21 spin-polarized electrons in a three-dimensional parabolic dot

N = 21 spin-polarized electrons have H = Σ½(pᵢ² + rᵢ²) + ΣV(rᵢⱼ) on ℝ³, in oscillator units, with V = 2/r for each of 210 pair distances r. This is Hooke's atom with ω = 1/4 in atomic units. E is the ground-state energy.

Bounds are rounded outwards (lower ones down, upper ones up), and the constants in the tangent bound in the safe direction. Gaps come from the printed numbers.

Filling shells gives 1 × 1.5 + 3 × 2.5 + 6 × 3.5 + 10 × 4.5 + 1 × 5.5 = 80.5 for V = 0, of which 79 is internal. Keeping fractions x of the internal kinetic energy and y of the trap leaves 79√(xy).

Tangent: convexity in r² gives 1/r ≥ 3/(2 × 3.85) − r²/(2 × 3.85³). Over 210 pairs that uses 21 × 2/3.85³ ≤ 0.73599 of the trap, so E ≥ 1.5 + 79√0.26401 + 630/3.85, at least 205.72.

Pairs: give them 0.2 of the kinetic energy and 0.78 of the trap, as 0.4p²/21 + 0.78r²/42 + 2/r each. Its levels are certified to be at least 0.8300 in odd states. So E ≥ 1.5 + 79√(0.8 × 0.22) + 210 × 0.8300 ≥ 208.94. Giving them everything, as Hall and Post do, yields 203.79.

Onsager: centre a countercharge 21 on the centre of mass, ρ = 0, filling a ball of radius 3.8. Its potential is at least 31.5(1 − ρ²/43.32)/3.8, and its self-energy is 264.6/3.8. Spreading each electron in a ball of radius 3.8/∛21 costs at most 0.9∛21/3.8. As field energy is positive, ΣV + 0.76542 × ½Σρᵢ² ≥ 2 × (104.447 − 13.722) up to rounding, so E ≥ 1.5 + 79√0.23458 + 181.450, at least 221.21.

From above, average the C(15, 1) determinants of least quanta at internal frequency Ω. By relative quanta q, with 1/r in units of √(Ω/2π):
q | pairs | ⟨1/r⟩ | product
1 | 735/8 | 4/3 | 122.500
3 | 1365/16 | 1 | 85.313
5 | 63/2 | 5/6 | 26.250
7 | 21/16 | 35/48 | 0.957
The sum is 235.020, so the energy is 1.5 + 39.5(Ω + 1/Ω) + 187.519√Ω, and Ω = 0.47 gives E ≤ 232.67.

Relative to the shift 232.67 − 80.5, the gaps are 18% for the tangent, 16% for pairs and 7.5% for Onsager, so 221.21 ≤ E ≤ 232.67.

For other N:
N | free | tangent point | tangent bound | radius | Onsager | Ω | upper
10 | 30 | 3.2 | 61.47 | 3.15 | 63.43 | 0.57 | 67.76
20 | 75 | 3.8 | 189.76 | 3.75 | 203.56 | 0.48 | 214.21
22 | 86 | 3.95 | 222.13 | 3.85 | 239.39 | 0.47 | 251.63
42 | 203 | 4.7 | 639.12 | 4.65 | 709.56 | 0.39 | 736.80